Ground-state bootstrap of a chain of double wells

On the whole of ℝ³, with ħ = 1, H = ½(p_x² + p_y² + p_z²) + V and
  V = −0.5(x² + y² + z²) + 0.25(x⁴ + y⁴ + z⁴) + 3[(x² − y²)² + (y² − z²)²] + 0.25x.
Bound the ground energy E₀ on both sides.

Bounds, including derived ones, are rounded outwards (lower ones down, upper ones up). Widths, growth factors and percentages come from the printed numbers, and keep two significant digits.

Expanded, V = 3.25x⁴ − 6x²y² + 6.25y⁴ − 6y²z² + 3.25z⁴ − 0.5x² − 0.5y² − 0.5z² + 0.25x. The ground state is invariant under z → −z and y → −y. The partial derivatives of V are
  V_x = 13x³ − 12xy² − x + 0.25
  V_y = −12x²y + 25y³ − 12yz² − y
  V_z = −12y²z + 13z³ − z
Stationarity, ⟨[H, O]⟩ = 0, gives
  O = xp_x: ⟨p_x²⟩ = 13⟨x⁴⟩ − 12⟨x²y²⟩ − ⟨x²⟩ + 0.25⟨x⟩
  O = yp_y: ⟨p_y²⟩ = −12⟨x²y²⟩ + 25⟨y⁴⟩ − 12⟨y²z²⟩ − ⟨y²⟩
  O = zp_z: ⟨p_z²⟩ = −12⟨y²z²⟩ + 13⟨z⁴⟩ − ⟨z²⟩
  O = p_x: 13⟨x³⟩ − 12⟨xy²⟩ − ⟨x⟩ + 0.25 = 0
So E₀ = ⟨ε⟩, with ε = 9.75x⁴ − 18x²y² + 18.75y⁴ − 18y²z² + 9.75z⁴ − x² − y² − z² + 0.375x.

Every state has ⟨O†O⟩ ≥ 0, and the ground state also has ⟨O†[H, O]⟩ ≥ 0, as O cannot lower its energy. For O = ∂_x + W, with a polynomial W, these are ⟨P⟩ ≥ 0 and ⟨N⟩ ≥ 0, where
  P = xV_x + W² − W_x, N = ½V_xx − 2WV_x + 0.5|∇W|², and likewise in the other variables.

From below:
  O = ∂_x + 0.4x − 0.3x² + 0.2y²: P₁ = 13.09x⁴ − 12.12x²y² + 0.04y⁴ − 0.24x³ + 0.16xy² − 0.84x² + 0.85x − 0.4
  O = ∂_y + 0.4y: P₂ = −12x²y² + 25y⁴ − 12y²z² − 0.84y² − 0.4
  O = ∂_z + 0.4z: P₃ = −12y²z² + 13z⁴ − 0.84z² − 0.4
  ε − 0.5P₁ − 0.5P₂ − 0.5P₃ = 3.205x⁴ − 5.94x²y² + 6.23y⁴ − 6y²z² + 3.25z⁴ + 0.12x³ − 0.08xy² − 0.58x² − 0.58y² − 0.58z² − 0.05x + 0.6
This equals −0.5 + vᵀGv, where the positive pivots of G's Gaussian elimination show that it is a sum of squares:
  v = (z², y², x², x, 1), G = [3.25, −3, 0, 0, −0.29; −3, 6.23, −2.97, −0.04, −0.29; 0, −2.97, 3.205, 0.06, −0.3; 0, −0.04, 0.06, 0.02, −0.025; −0.29, −0.29, −0.3, −0.025, 1.1], pivots ≈ 3.3, 3.5, 0.66, 0.019, 0.060
Hence E₀ ≥ −0.5.

From above:
  O = ∂_x + 8.4x: N₄ = −218.4x⁴ + 201.6x²y² + 36.3x² − 6y² − 4.2x + 34.78
  O = ∂_y + 12y: N₅ = 288x²y² − 600y⁴ + 288y²z² − 6x² + 61.5y² − 6z² + 71.5
  O = ∂_z + 8.4z: N₆ = 201.6y²z² − 218.4z⁴ − 6y² + 36.3z² + 34.78
  −ε − 0.052N₄ − 0.037N₅ − 0.052N₆ + 0.03V_x = 1.6068x⁴ − 3.1392x²y² + 3.45y⁴ − 3.1392y²z² + 1.6068z⁴ + 0.39x³ − 0.36xy² − 0.6656x² − 0.6515y² − 0.6656z² − 0.1866x − 6.25512
This equals −9.3 + vᵀGv:
  v = (z², y², x², x, 1), G = [1.6068, −1.5696, 0, 0, −0.3328; −1.5696, 3.45, −1.5696, −0.18, −0.32575; 0, −1.5696, 1.6068, 0.195, −0.36; 0, −0.18, 0.195, 0.0544, −0.0933; −0.3328, −0.32575, −0.36, −0.0933, 3.04488], pivots ≈ 1.6, 1.9, 0.32, 0.030, 0.26
Hence E₀ ≤ 9.3.

Give weight 1 to x, y and z and weight 2 to each momentum. Both conditions, for all O up to a total weight, and stationarity, for products of two such O, form a semidefinite program in the moments. Its least and greatest ⟨H⟩ bound E₀, and its duals are checked exactly. The width between the bounds is relative to the zero-point energy, E₀ − min V ≈ 3.40.

constraints | free moments | lower | upper | width | seconds
⟨V⟩ with position moments only | 13 | −1.0057 | none | — | 0.04
weight 2, without ⟨O†[H, O]⟩ ≥ 0 | 12 | −0.41 | none | — | 0.05
weight 2 (13 operators) | 17 | −0.41 | 8.80 | 2.7 | 0.08
weight 3 (32 operators) | 45 | 2.336 | 3.42 | 0.32 | 0.3
weight 4 (71 operators) | 85 | 2.3879 | 2.429 | 0.012 | 2
weight 5 (140 operators) | 165 | 2.390307 | 2.39094 | 1.9×10⁻⁴ | 14

Trial states give E₀ ≤ 2.442 (Hartree product) and E₀ ≤ 2.390376 (24 oscillator states a variable). The bootstrap's upper bound passes the first at weight 4.

With constraints left out at weight 4, each bound's distance from the opposite end of the best interval, [2.390307, 2.390376], grows by the factor in brackets:

restriction | lower | upper
momenta appear in no product | 2.318 (×29) | 8.80 (×170)
no O above weight 2 mixes variables | 1.98 (×170) | 3.97 (×41)
⟨O†[H, O]⟩ ≥ 0 only to weight 3, stationarity kept | 2.336 (×22) | 3.42 (×27)
no O of weight 4 acts on x | 2.367 (×9.4) | 2.72 (×8.5)
no O of weight 4 acts on y | 2.362 (×11) | 2.91 (×13)

The same constraints bound other means. The further columns are uncertified.

mean of | certified at weight 4 | a loose optimum at weight 2, without ⟨O†[H, O]⟩ ≥ 0 | Hartree product state
x | [−0.073, −0.059] | −0.0081 | −0.059
x² | [0.2501, 0.2588] | 1.18 | 0.24
y² | [0.215, 0.228] | 1.18 | 0.21
z² | [0.2474, 0.2562] | 1.18 | 0.24
x²y² | [0.0641, 0.0717] | 1.39 | 0.051
y²z² | [0.0633, 0.0709] | 1.39 | 0.050
x²z² | [0.0637, 0.0712] | 1.39 | 0.059
x⁴ | [0.1636, 0.1716] | 1.39 | 0.15
p_x² | [1.083, 1.110] | 0.21 | 1.11

The variance of x is at least 0.244, so the dipole sum rule makes its polarizability at least 4 × 0.244² ≥ 0.238. A Gaussian with variances 0.22, 0.18 and 0.22, centred at (−0.05, 0, 0), gives E₀ ≤ 2.592, above the best upper bound by 5.9% of the zero-point energy. The harmonic approximation min V + ½Σω, with min V ≈ −1.006 and ω ≈ 1.50, 5.31, 8.94, gives 6.869, which is provably too high.